The anatomy of a DQG certificate for CH₃Se with C–H1 at 1.6 Å, (7e, 7o)

The model geometry is C3v, with these bond lengths in Å: C–Se 1.94; each C–H 1.09. Angle: H1–C–H2 109°. From there C–H1 is set to 1.6 Å, the pieces moving rigidly. H is the Coulomb Hamiltonian of 7 electrons in the 7 natural orbitals of a ²A′ CASSCF/def2-SVP solution, with 18 inner orbitals (13 a′, 5 a″) kept full. This finite model is defined by its integrals in double precision, and its lower bounds say nothing about the continuum.

Orbitals (Cs labels; main atomic weights):
1 (a′): σ(C–H2, C–H3); H2/H3 1s 44%, C 2s 30%
2 (a″): σ(C–H2, C–H3); C 2p 56%, H2/H3 1s 43%
3 (a′): σ(C–H1); H1 1s 46%, C 2p 45%
4 (a′): Se 4p
5 (a′): σ*(C–H1); H1 1s 49%, C 2p 39%
6 (a″): σ*(C–H2, C–H3); H2/H3 1s 53%, C 2p 37%
7 (a′): σ*(C–H2, C–H3); H2/H3 1s 52%, C 2s 24%

The determinant Φ with occupations |2221000⟩ and unpaired spins up lies at −2439.0317 hartree. E is H's lowest doublet eigenvalue, in millihartree (mEh) from there, and −E will be called the correlation energy. Which spin and symmetry blocks of the D, Q and G conditions carry the lower bound, and which squares hold its slack?

Energy bounds are rounded outwards (lower ones down, upper ones up). The gaps and percentages that follow come from the printed numbers, except the channels' shares in Φ and Ψ, which are rounded to add up to 100%.

⟨H⟩ is linear in the one- and two-electron density matrices (the moments), so its minimum under conditions that every state obeys is a lower bound, here certified in interval arithmetic. The minimizing moments are called the optimum. With annihilators a, occupations n = a†a and their total N, ⟨B†B⟩ ≥ 0 for any linear combination B of monomials aa (D), a†a† (Q) or a†a (G). For aaa (T1) or a†aa (T2), the three-electron terms cancel in ⟨B†B + BB†⟩ ≥ 0. T2′ is ⟨B†B + CC†⟩ ≥ 0, where C is of type a†aa and B adds single annihilators to it. The moments are averaged over the doublet (Φ's and Ψ's below, too), and obey the sum rules ⟨S²⟩ = 3/4 and ⟨X(N − 7)⟩ = 0 for X = 1 or a†a. So the 7 electrons form 15/2 singlet and 27/2 triplet pairs, as do the 7 holes. The singlet operators are P(p,q) = (a_p↑a_q↓ + a_q↑a_p↓)/√2, P(p,p) = a_p↑a_p↓ and C(p,q) = (a†_p↑a_q↑ + a†_p↓a_q↓)/√2, and the triplets are represented by R(p,q) = a_p↑a_q↑ and M(p,q) = a†_p↑a_q↓. Each condition thus splits into a singlet and a triplet channel, which are matrices with a row for each operator.

Full CI (404 ²A′ functions) gives a state Ψ with the leading weights |2221000⟩ 0.941, |2201200⟩ 0.031, |1121011⟩ 0.0069, |2021020⟩ 0.0042, |0221002⟩ 0.0030, |2211100⟩ 0.0023 and occupations 1.983, 1.978, 1.925, 1.000, 0.076, 0.020, 0.019. Ψ proves E ≤ −74.8571 and is numerically exact, so a lower bound's gap to that is its own slack. DQG gives E ≥ −81.43 in 0.1 s, a gap of 6.5729 mEh, or 8.8% of the correlation energy.

The multipliers found write H − L = Σ w B†B, with L the bound and w ≥ 0 in mEh, up to the sum rules and the spin average. So in Φ the squares add up to −L = 81.43 mEh. These are the largest, with the leading terms of each normalized B (all such details are uncertified).
block | terms of B that annihilate Φ | its other terms | w | ⟨B†B⟩ in Φ | product
G singlet A′ | 0.63 C(1,7) − 0.60 C(2,6) + 0.31 C(3,5) + … | −0.18 C(4,4) − 0.12 C(3,3) + 0.12 C(1,1) + 0.11 C(5,3) − 0.10 C(6,2) + … | 1136 | 0.030 | 34.1
G triplet A′ | 0.58 M(3,5) − 0.41 M(1,1) − 0.34 M(2,6) + … | −0.12 M(5,3) + 0.05 M(4,4) + 0.05 M(6,2) − 0.04 M(7,1) − 0.03 M(5,4) + … | 479 | 0.021 | 10.1
G singlet A′ | 0.60 C(3,5) + 0.26 C(1,3) − 0.24 C(7,7) + … | 0.52 C(4,4) − 0.20 C(1,1) − 0.14 C(2,2) + 0.12 C(5,3) + 0.08 C(3,3) + … | 314 | 0.017 | 5.34
G triplet A′ | 0.60 M(2,6) − 0.52 M(1,7) − 0.36 M(1,1) + … | −0.06 M(6,2) + 0.06 M(7,1) − 0.01 M(7,3) + 0.01 M(4,4) + … | 651 | 0.0075 | 4.88
That is 67% of the sum.

In Ψ they add up to the gap, and the bound would be exact if every B annihilated Ψ. These are the largest there.
block | terms of B that annihilate Φ | its other terms | w | ⟨B†B⟩ in Ψ | product
G singlet A″ | 0.50 C(6,7) − 0.44 C(2,1) − 0.42 C(7,6) + … | none above 0.01 | 136 | 0.0034 | 0.462
G triplet A′ | 0.58 M(3,5) − 0.41 M(1,1) − 0.34 M(2,6) + … | −0.12 M(5,3) + 0.05 M(4,4) + 0.05 M(6,2) − 0.04 M(7,1) − 0.03 M(5,4) + … | 479 | 0.00093 | 0.445
G singlet A′ | 0.63 C(1,7) − 0.60 C(2,6) + 0.31 C(3,5) + … | −0.18 C(4,4) − 0.12 C(3,3) + 0.12 C(1,1) + 0.11 C(5,3) − 0.10 C(6,2) + … | 1136 | 0.00035 | 0.398
G singlet A′ | 0.60 C(3,5) + 0.26 C(1,3) − 0.24 C(7,7) + … | 0.52 C(4,4) − 0.20 C(1,1) − 0.14 C(2,2) + 0.12 C(5,3) + 0.08 C(3,3) + … | 314 | 0.0011 | 0.345
That is 25% of the sum.

Each channel's share of those two sums, over all its squares before rounding, and the bound without it:
channel | rows | in Φ | in Ψ | E ≥ without it | factor on the gap
D singlet | 28 | 4% | 6% | −83.55 | ×1.32
D triplet | 21 | < 1% | 6% | −82.34 | ×1.14
Q singlet | 28 | 8% | 12% | −85.81 | ×1.67
Q triplet | 21 | < 1% | 1% | −81.45 | ×1.00
G singlet | 49 | 60% | 48% | −255.0 | ×27.4
G triplet | 49 | 28% | 27% | −89.56 | ×2.24

Without the G singlet, the optimum violates G, for example on orbitals 1, 2 [σ(C–H2, C–H3)] and 6, 7 [σ*(C–H2, C–H3)]. Take B₁ = a†₇↑a₁↑, B₂ = a†₆↓a₂↓ and B₃ = a†₂↑a₆↑.
rounded mean of | Ψ | optimum
B₁†B₁ = n₁↑(1−n₇↑) = n₁↑ − n₁↑n₇↑ | 0.988 | 0.942
B₂†B₂ = n₂↓(1−n₆↓) = n₂↓ − n₂↓n₆↓ | 0.987 | 0.939
B₃†B₃ = (1−n₂↑)n₆↑ = n₆↑ − n₂↑n₆↑ | 0.008 | 0.060
B₁†B₂ = a†₁↑a₇↑a†₆↓a₂↓ = −a†₁↑a†₆↓a₇↑a₂↓ | −0.002 | −0.002
B₁†B₃ = a†₁↑a₇↑a†₂↑a₆↑ = −a†₁↑a†₂↑a₇↑a₆↑ | 0.014 | 0.200
B₂†B₃ = a†₂↓a₆↓a†₂↑a₆↑ = a†₂↑a†₂↓a₆↓a₆↑ | −0.066 | −0.220
For B = B₁ − B₂ − 4B₃, the last column gives ⟨B†B⟩ = 0.942 + 0.939 + 16×0.060 + 2×0.002 − 8×0.200 − 8×0.220 = −0.515, against 1.467 in Ψ.

Without the G triplet, the optimum violates G, for example on orbitals 2 [σ(C–H2, C–H3)] and 6 [σ*(C–H2, C–H3)]. Take B₁ = a†₆↑a₆↓ and B₂ = a†₂↑a₂↓.
rounded mean of | Ψ | optimum
B₁†B₁ = (1−n₆↑)n₆↓ = n₆↓ − n₆↑n₆↓ | 0.005 | 0.000
B₂†B₂ = (1−n₂↑)n₂↓ = n₂↓ − n₂↑n₂↓ | 0.005 | −0.001
B₁†B₂ = a†₆↓a₆↑a†₂↑a₂↓ = a†₂↑a†₆↓a₆↑a₂↓ | −0.002 | −0.004
The last column's −0.001 for B₂ is already impossible, and the cross term makes it worse. For B = B₁ + B₂, ⟨B†B⟩ = 0.000 − 0.001 − 2×0.004 = −0.009, against 0.006 in Ψ.

Without the Q singlet, the optimum violates Q, for example on orbitals 3 [σ(C–H1)] and 4 [Se 4p]. Take B₁ = a†₃↑a†₃↓ and B₂ = a†₄↑a†₄↓.
rounded mean of | Ψ | optimum
B₁†B₁ = (1−n₃↑)(1−n₃↓) = 1 − n₃↑ − n₃↓ + n₃↑n₃↓ | 0.033 | 0.039
B₂†B₂ = (1−n₄↑)(1−n₄↓) = 1 − n₄↑ − n₄↓ + n₄↑n₄↓ | 0.002 | −0.003
B₁†B₂ = a₃↓a₃↑a†₄↑a†₄↓ = a†₄↑a†₄↓a₃↓a₃↑ | 0.000 | −0.077
The last column's −0.003 for B₂ is already impossible, and the cross term makes it worse. For B = B₁ + B₂, ⟨B†B⟩ = 0.039 − 0.003 − 2×0.077 = −0.118, against 0.035 in Ψ.

Without the D singlet, the optimum violates D, for example on orbitals 3 [σ(C–H1)], 5 [σ*(C–H1)] and 6 [σ*(C–H2, C–H3)]. Take B₁ = a₃↓a₃↑, B₂ = a₅↓a₅↑ and B₃ = a₆↓a₆↑.
rounded mean of | Ψ | optimum
B₁†B₁ = n₃↑n₃↓ | 0.958 | 0.958
B₂†B₂ = n₅↑n₅↓ | 0.034 | 0.040
B₃†B₃ = n₆↑n₆↓ | 0.005 | 0.004
B₁†B₂ = a†₃↑a†₃↓a₅↓a₅↑ | −0.175 | −0.181
B₁†B₃ = a†₃↑a†₃↓a₆↓a₆↑ | −0.004 | −0.046
B₂†B₃ = a†₅↑a†₅↓a₆↓a₆↑ | 0.001 | −0.007
For B = B₁ + 3B₂ + 3B₃, the last column gives ⟨B†B⟩ = 0.958 + 9×0.040 + 9×0.004 − 6×0.181 − 6×0.046 − 18×0.007 = −0.134, against 0.253 in Ψ.

Without the D triplet, the optimum violates D, for example on orbitals 1, 2 [σ(C–H2, C–H3)] and 6, 7 [σ*(C–H2, C–H3)]. Take B₁ = a₇↑a₁↑ and B₂ = a₆↑a₂↑.
rounded mean of | Ψ | optimum
B₁†B₁ = n₁↑n₇↑ | 0.0030 | 0.0005
B₂†B₂ = n₂↑n₆↑ | 0.0020 | −0.0003
B₁†B₂ = a†₁↑a†₇↑a₆↑a₂↑ | 0.0021 | 0.0019
The last column's −0.0003 for B₂ is already impossible, and the cross term makes it worse. For B = B₁ − B₂, ⟨B†B⟩ = 0.0005 − 0.0003 − 2×0.0019 = −0.0036, against 0.0008 in Ψ.

Dropping a single symmetry block of G gives these lower bounds, and factors on the gap.
symmetry | rows | singlet | triplet
A′ | 29 | −253.7 (×27.2) | −89.44 (×2.22)
A″ | 20 | −89.00 (×2.15) | −82.20 (×1.12)

Adding three-index channels to DQG, one at a time:
added | rows | E ≥ | gap closed | seconds
T1 doublet | 112 | −76.478 | 75% | 0.2
T1 quartet | 35 | −80.56 | 13% | 0.2
T2′ doublet | 350 | −75.0213 | 98% | 1.1
T2′ quartet | 147 | −77.13 | 65% | 0.2
all four | 644 | −75.0184 | 98% | 1.7